Casimir bounds for a Heisenberg magnet on a graph of seven sites and seven bonds

Site i has spin sᵢ and spin vector Sᵢ (ħ = 1). Enclose the lowest eigenvalue E₀ of
  (a) H = 2S₁·S₂ + 2S₂·S₃ + 2S₃·S₄ + 2S₃·S₅ + 2S₄·S₆ + 2S₅·S₆ + 3S₆·S₇, with all spins 1
  (b) H = 2S₁·S₂ + 2S₂·S₃ + 3S₃·S₄ + 3S₃·S₅ + 2S₄·S₆ + 2S₅·S₆ + 2S₆·S₇, with all spins 1
  (c) H = 2S₁·S₂ + S₂·S₃ + S₃·S₄ + S₃·S₅ + 3S₄·S₆ + 3S₅·S₆ + 2S₆·S₇, with spin 1/2 on sites 1, 2, 4, 5 and 7; 1 on sites 3 and 6
  (d) H = S₁·S₂ + S₂·S₃ + S₃·S₄ + S₃·S₅ + S₄·S₆ + S₅·S₆ + S₆·S₇, with all spins 1

Bounds are rounded outwards (lower ones down, upper ones up). Percentages come from the rounded numbers as printed.

(a) Giving each term its own lowest eigenvalue, E₀ ≥ −30. Larger blocks can do better, and the addition of angular momenta solves some of them.

If the spins of two groups of sites add up to p ≥ q, the scalar product of their spin vectors is at least −q(p + 1). Allowing stars (a site with some of its neighbours), write H as the sum of the left sides in
  2S₁·S₂ ≥ −2·1·2 = −4
  S₆·S₇ ≥ −1·2 = −2
  2S₃·(S₂ + S₄ + S₅) ≥ −2·1·4 = −8
  2S₆·(S₄ + S₅ + S₇) ≥ −8
The shared terms add up: 1 + 2 = 3 for S₆·S₇. So E₀ ≥ −22. Allowing bipartite blocks (two groups with every bond between them) gains nothing.

For an upper bound, take the state with
  S₃ + S₆ (spin 2) and S₄ + S₅ + S₇ (spin 3) coupled to spin 1 up, with scalar product −8 and ⟨S₃ᶻ⟩ = ⟨S₆ᶻ⟩ = −1/2, ⟨S₄ᶻ⟩ = ⟨S₅ᶻ⟩ = ⟨S₇ᶻ⟩ = 2/3
  the singlet S₁·S₂ = −2
In a group of sites at its largest spin p, Sᵢ acts as sᵢ/p times the group's spin, and an inner bond gives sᵢsⱼ. The moments follow from a rule: if spins p and q are coupled to total spin S with Sᶻ = S, the first has the mean z component [S(S+1) + p(p+1) − q(q+1)]/(2S + 2). A bond between separate factors of the state gives ⟨Sᵢᶻ⟩⟨Sⱼᶻ⟩. This gives ⟨H⟩ = 2·(−2) + 2·(−4/3) + 2·(−4/3) + 2·(−4/3) + 2·(−4/3) + 3·(−4/3) = −56/3 ≤ −18.6666.

Hence −22 ≤ E₀ ≤ −18.6666, a gap of 18% of the trial energy's depth below the spectrum's mean (at 0). Numerically (uncertified) E₀ ≈ −20.4057, so the upper bound has 52% of the slack.

(b) Term by term, E₀ ≥ −32.

Allowing stars, write H as the sum of the left sides in
  2S₁·S₂ ≥ −4
  S₃·(S₄ + S₅) ≥ −1·3 = −3
  2S₃·(S₂ + S₄ + S₅) ≥ −8
  2S₆·(S₄ + S₅ + S₇) ≥ −8
Here 1 + 2 = 3 for S₃·S₄, S₃·S₅. So E₀ ≥ −23. Allowing bipartite blocks gains nothing.

For an upper bound, take the state with
  S₄ + S₅ + S₇ (spin 3) and S₃ + S₆ (spin 2) coupled to spin 1 up, with scalar product −8 and ⟨S₃ᶻ⟩ = ⟨S₆ᶻ⟩ = −1/2, ⟨S₄ᶻ⟩ = ⟨S₅ᶻ⟩ = ⟨S₇ᶻ⟩ = 2/3
  the singlet S₁·S₂ = −2
This gives ⟨H⟩ = 2·(−2) + 3·(−4/3) + 3·(−4/3) + 2·(−4/3) + 2·(−4/3) + 2·(−4/3) = −20.

Hence −23 ≤ E₀ ≤ −20, a gap of 15% of the trial energy's depth below the spectrum's mean (at 0). Numerically E₀ ≈ −21.7320, so the upper bound has 58% of the slack.

(c) Term by term, E₀ ≥ −25/2.

Allowing stars, write H as the sum of the left sides in
  S₁·S₂ ≥ −(1/2)·(3/2) = −3/4
  S₂·(S₁ + S₃) ≥ −(1/2)·(5/2) = −5/4
  S₄·(S₃ + S₆) ≥ −(1/2)·3 = −3/2
  S₅·(S₃ + S₆) ≥ −3/2
  2S₆·(S₄ + S₅ + S₇) ≥ −2·1·(5/2) = −5
Here 1 + 1 = 2 for S₁·S₂; 1 + 2 = 3 for S₄·S₆, S₅·S₆. So E₀ ≥ −10. Allowing bipartite blocks gains nothing.

For an upper bound, take the state with
  S₄ + S₅ + S₇ (spin 3/2) and S₃ + S₆ (spin 2) coupled to spin 1/2 up, with scalar product −9/2 and ⟨S₃ᶻ⟩ = ⟨S₆ᶻ⟩ = 1/2, ⟨S₄ᶻ⟩ = ⟨S₅ᶻ⟩ = ⟨S₇ᶻ⟩ = −1/6
  the singlet S₁·S₂ = −3/4
This gives ⟨H⟩ = 2·(−3/4) − 3/4 − 3/4 + 3·(−3/4) + 3·(−3/4) + 2·(−3/4) = −9.

Hence −10 ≤ E₀ ≤ −9, a gap of 11% of the trial energy's depth below the spectrum's mean (at 0). Numerically E₀ ≈ −9.5860, so the upper bound has 59% of the slack.

(d) Term by term, E₀ ≥ −14.

Allowing stars, write H as the sum of the left sides in
  S₁·S₂ ≥ −2
  S₃·(S₂ + S₄ + S₅) ≥ −1·4 = −4
  S₆·(S₄ + S₅ + S₇) ≥ −4
So E₀ ≥ −10. Allowing bipartite blocks gains nothing.

For an upper bound, take the state with
  S₁ + S₃ + S₆ (spin 3) and S₂ + S₄ + S₅ + S₇ (spin 4) coupled to spin 1 up, with scalar product −15 and ⟨S₁ᶻ⟩ = ⟨S₃ᶻ⟩ = ⟨S₆ᶻ⟩ = −1/2, ⟨S₂ᶻ⟩ = ⟨S₄ᶻ⟩ = ⟨S₅ᶻ⟩ = ⟨S₇ᶻ⟩ = 5/8
This gives ⟨H⟩ = −5/4 − 5/4 − 5/4 − 5/4 − 5/4 − 5/4 − 5/4 = −35/4 = −8.75.

Hence −10 ≤ E₀ ≤ −8.75, a gap of 14% of the trial energy's depth below the spectrum's mean (at 0). Numerically E₀ ≈ −9.4766, so the upper bound has 58% of the slack.